Thermal correlation of the spin-½ XYZ model on the triangular lattice at T = 40

The infinite triangular lattice has a site at each integer (x,y). Bonds join sites that differ by (1,0), (0,1) or (1,−1). Each site has Pauli matrices X, Y, Z, and H is the sum of XᵢXⱼ + 2 YᵢYⱼ + 4 ZᵢZⱼ over bonds. Bound ⟨Z₁Z₂⟩, where spin 1 is on the site at (0,0) and spin 2 is on the site at (1,0), in any equilibrium state at temperature T = 40 that has all of H's symmetries.

Bounds are rounded outwards (lower ones down, upper ones up), unless marked "about". Gaps come from the printed numbers.

In equilibrium no local operator a can lower the free energy, which gives the energy–entropy balance ⟨a†[H,a]⟩/T ≥ ⟨a†a⟩ ln(⟨a†a⟩/⟨aa†⟩). The right side is convex, and so at least its tangent (1 + t)⟨a†a⟩ − c⟨aa†⟩ whenever c ≥ eᵗ.

Number the nearby sites 3 = (−1,0), 4 = (0,1), 5 = (0,−1), 6 = (1,−1), 7 = (−1,1), 8 = (2,0), 9 = (1,1), 10 = (2,−1). Then [H, X₁] = −4iZ₁Y₂ − 4iZ₁Y₃ + 8iY₁Z₂ + 8iY₁Z₃ − 4iZ₁Y₄ − 4iZ₁Y₅ + 8iY₁Z₄ + 8iY₁Z₅ − 4iZ₁Y₆ − 4iZ₁Y₇ + 8iY₁Z₆ + 8iY₁Z₇ and [H, Z₁] = −2iY₁X₂ − 2iY₁X₃ + 4iX₁Y₂ + 4iX₁Y₃ − 2iY₁X₄ − 2iY₁X₅ + 4iX₁Y₄ + 4iX₁Y₅ − 2iY₁X₆ − 2iY₁X₇ + 4iX₁Y₆ + 4iX₁Y₇, and so on. Symmetry, with complex conjugation, reduces the averages needed below to m₁ = ⟨Z₁Z₂⟩, m₂ = ⟨X₁X₂⟩, m₃ = ⟨Y₁Y₂⟩, m₄ = ⟨Z₂Z₃⟩, m₅ = ⟨Z₂Z₅⟩, m₆ = ⟨Y₂Y₃⟩, m₇ = ⟨Y₂Y₅⟩, m₈ = ⟨X₂X₃⟩ and m₉ = ⟨X₂X₅⟩. Each inequality is scaled to whole numbers.

For a lower bound:
The positive operator (1 + Z₂Z₄)(1 + Z₁Z₄) gives 1 + 3m₁ ≥ 0.
So m₁ ≥ −1/3.

For an upper bound:
a = X₁X₂ + Y₁Y₂ has ⟨a†a⟩ = 2 − 2m₁, ⟨aa†⟩ = 2 − 2m₁ and ⟨a†[H,a]⟩ = −96m₁ − 20m₂ − 40m₃ + 32m₄ + 64m₅, and with t = 0, c = 1 gives −24m₁ − 5m₂ − 10m₃ + 8m₄ + 16m₅ ≥ 0.
a = −iY₂ + X₁Z₂ − iY₁ + Z₁X₂ has ⟨a†a⟩ = 4 + 4m₁ − 4m₂ + 4m₃, ⟨aa†⟩ = 4 − 4m₁ + 4m₂ + 4m₃ and ⟨a†[H,a]⟩ = −24 − 248m₁ − 136m₃ − 32m₄ − 64m₅ − 16m₆ − 32m₇ + 8m₈ + 16m₉, and with t = 0, c = 1 gives −3 − 71m₁ + 40m₂ − 17m₃ − 4m₄ − 8m₅ − 2m₆ − 4m₇ + m₈ + 2m₉ ≥ 0.
a = −iY₂ − X₁Z₂ + iY₁ + Z₁X₂ has ⟨a†a⟩ = 4 + 4m₁ + 4m₂ − 4m₃, ⟨aa†⟩ = 4 − 4m₁ − 4m₂ − 4m₃ and ⟨a†[H,a]⟩ = −40 − 264m₁ − 96m₂ − 8m₃ − 32m₄ − 64m₅ + 16m₆ + 32m₇ − 8m₈ − 16m₉, and with t = 0, c = 1 gives −5 − 73m₁ − 52m₂ − m₃ − 4m₄ − 8m₅ + 2m₆ + 4m₇ − m₈ − 2m₉ ≥ 0.
a = X₂ + X₁ − iY₁Z₂ − iZ₁Y₂ has ⟨a†a⟩ = 4 + 4m₁ + 4m₂ − 4m₃, ⟨aa†⟩ = 4 − 4m₁ + 4m₂ + 4m₃ and ⟨a†[H,a]⟩ = −16 − 240m₁ − 72m₂ − 32m₃ − 32m₄ − 64m₅ + 16m₆ + 32m₇ − 8m₈ − 16m₉, and with t = 1/8, c = 17/15 gives −11 − 451m₁ − 53m₂ + 247m₃ − 24m₄ − 48m₅ + 12m₆ + 24m₇ − 6m₈ − 12m₉ ≥ 0.
Added with weights 10, 9, 5, 1, these make −63 − 1695m₁ − 3m₂ − 11m₃ + 4m₆ + 8m₇ − 2m₈ − 4m₉ ≥ 0. As no m exceeds 1 in size, m₁ ≤ −31/1695, about −0.018.

Imposing this for every a on k connected sites, at 12 equally spaced t up to ±0.6875, with stationarity and positive density matrices on k + 1 sites, is a semidefinite program. Gaps are relative to the size of a 14-site cluster's uncertified −0.083.
k | shapes of k sites | unknown averages | m₁ ≥ | m₁ ≤ | gap | time
1 | 1 | 3 | −1.000 | 0.145 | 1380% | 0.1 s
2 | 1 | 9 | −0.334 | −0.037 | 358% | 0.2 s
3 | 3 | 123 | −0.139 | −0.050 | 107% | 6 s

At k = 3, the range is [−0.334, 1.000] without the balance inequalities, [−0.331, −0.049] with only the negative t, [−0.139, −0.047] with only the positive t, and [−0.143, −0.049] with four t up to ±0.5625. Leaving out stationarity changes neither end by as much as 0.001. At other temperatures, with the t spaced to suit, it is [−0.027, −0.020] at T = 160, [−0.060, −0.034] at T = 80, [−0.282, −0.056] at T = 20 and [−0.334, −0.045] at T = 10.